Frustrating spins 3/2 on a 7-site fragment of the face-centred cubic lattice

All 7 sites have spin s = 3/2. H = Σ J Sᵢ·Sⱼ over 12 bonds:
J = 2 on 1–4, 3–6, 5–6
J = 1 on 2–4, 3–4, 5–7
J = x on 1–2, 1–3, 2–3, 3–5, 4–6, 6–7
As x rises from 0, bound the first point x* at which the ground state's total spin changes.

Bounds are rounded outwards (lower ones down, upper ones up), and the intercepts and slopes of the states' lines are rounded up. Percentages come from the printed bounds.

Write H = A + xB. For x ≤ 0, Lieb–Mattis applies to the sublattices {1,2,3,5} and {4,6,7}, of spins 4×3/2 = 6 and 3×3/2 = 9/2, so S = 3/2. Let E be the lowest energy with S = 3/2, and F that of the other 10 sectors. Certified diagonalization (0.1 s) gives, at x = 0:
S | multiplets | energy ≥ | slope ⟨B⟩ ≤
1/2 | 210 | −24.037 | 7.648
3/2 | 364 | −25.725 | 11.777
5/2 | 426 | −25.169 | 10.868
7/2 | 400 | −23.987 | 10.131
9/2 | 315 | −21.654 | 9.712
The 6 sectors left out have energy ≥ −17.348.

Split B into solvable pieces, with S(…) summing spins:
  0.5 S(1,2,3)² ≥ 0.5×(1/2)×(3/2) = 0.375
  S₆·S(4,7) ≥ −(3/2)×(3 + 1) = −6
  S₃·S₅ ≥ −(3/2)×(3/2 + 1) = −3.75
Subtract the squares' s(s+1) terms, 1.5×3.75 = 5.625. So B ≥ 0.375 − 6 − 3.75 − 5.625 = −15. By Weyl, F ≥ −25.169 − 15x while E's state at x = 0 gives E ≤ −25.724 + 11.777x, so x* ≥ 0.555/26.777 ≥ 0.0207.

E and F are concave, so they lie above their chords and below their states' lines ⟨A⟩ + x⟨B⟩. The spin holds while one of E's lines is under F's chords, and has changed once one of F's lines is under E's chords. A coarse scan first finds the spin changed at x = 1, so start there.
x = 1: E ≥ −22.933 with line −19.038 − 3.894x, and F ≥ −23.6 (S = 1/2) with line −17.154 − 6.445x.
  −25.724 + 11.777x minus F's chord is −0.555 at 0 and 9.653 at 1, so x* ≥ 1×0.555/10.208 ≥ 0.054.
  −17.154 − 6.445x minus E's chord is 8.571 at 0 and −0.666 at 1, so x* ≤ 1×8.571/9.237 ≤ 0.93.
x = 0.5: E ≥ −22.051 with line −22.233 + 0.366x, and F ≥ −21.763 (S = 1/2) with line −21.605 − 0.314x.
  −25.724 + 11.777x minus F's chord is −0.555 at 0 and 1.9275 at 0.5, so x* ≥ 0.5×0.555/2.4825 ≥ 0.11.
  −17.154 − 6.445x minus E's chord is 1.6745 at 0.5 and −0.666 at 1, so x* ≤ 0.5 + 0.5×1.6745/2.3405 ≤ 0.86.
x = 0.3: E ≥ −22.564 with line −24.68 + 7.06x, and F ≥ −22.271 (S = 5/2) with line −24.587 + 7.726x.
  [0, 0.3] is safe: at worst, where two of E's lines meet at 1.044/4.717, −23.117 < −23.031.
  −24.68 + 7.06x minus F's chord is −0.291 at 0.3 and 0.613 at 0.5, so x* ≥ 0.3 + 0.2×0.291/0.904 ≥ 0.36.
x = 0.4: E ≥ −22.159 with line −22.951 + 1.983x, and F ≥ −21.844 (S = 1/2) with line −22.637 + 1.986x.
  [0.3, 0.4] is safe: at worst, where two of E's lines meet at 1.729/5.077, −22.275 < −22.098.
  [0.4, 0.5] is safe: at worst, where two of E's lines meet at 0.718/1.617, −22.070 < −21.809.
  −22.233 + 0.366x minus F's chord is −0.287 at 0.5 and 1.733 at 1, so x* ≥ 0.5 + 0.5×0.287/2.02 ≥ 0.57.
x = 0.7: E ≥ −22.1692 with line −21.1781 − 1.4156x, and F ≥ −22.159 (S = 1/2) with line −19.8451 − 3.3055x.
  [0.5, 0.7] is safe: at worst, at 0.7, −22.169 < −22.159.
  −21.1781 − 1.4156x minus F's chord is −0.01002 at 0.7 and 1.0063 at 1, so x* ≥ 0.7 + 0.3×0.01002/1.01632 ≥ 0.702.
  −19.8451 − 3.3055x minus E's chord is 0.01025 at 0.7 and −0.2176 at 1, so x* ≤ 0.7 + 0.3×0.01025/0.22785 ≤ 0.714.
x = 0.72: E ≥ −22.1989 with line −21.0734 − 1.563x, and F ≥ −22.2272 (S = 1/2) with line −19.6973 − 3.5137x.
  −21.1781 − 1.4156x minus F's chord is −0.01002 at 0.7 and 0.029868 at 0.72, so x* ≥ 0.7 + 0.02×0.01002/0.039888 ≥ 0.7050.
  −19.8451 − 3.3055x minus E's chord is 0.01025 at 0.7 and −0.02616 at 0.72, so x* ≤ 0.7 + 0.02×0.01025/0.03641 ≤ 0.7057.

So 0.7050 ≤ x* ≤ 0.7057. The width is 0.099% of the lower end, and Weyl's bound reached 2.9% of that end. To first order in x, S = 1/2 would cross at (−24.037 + 25.725)/(11.777 − 7.648) ≈ 0.409. Classical spins start to cant near 0.264. Further diagonalization finds a ground state with S = 1/2 at x = 0.708, 1, 1.5, 2, 3, 5 and 10.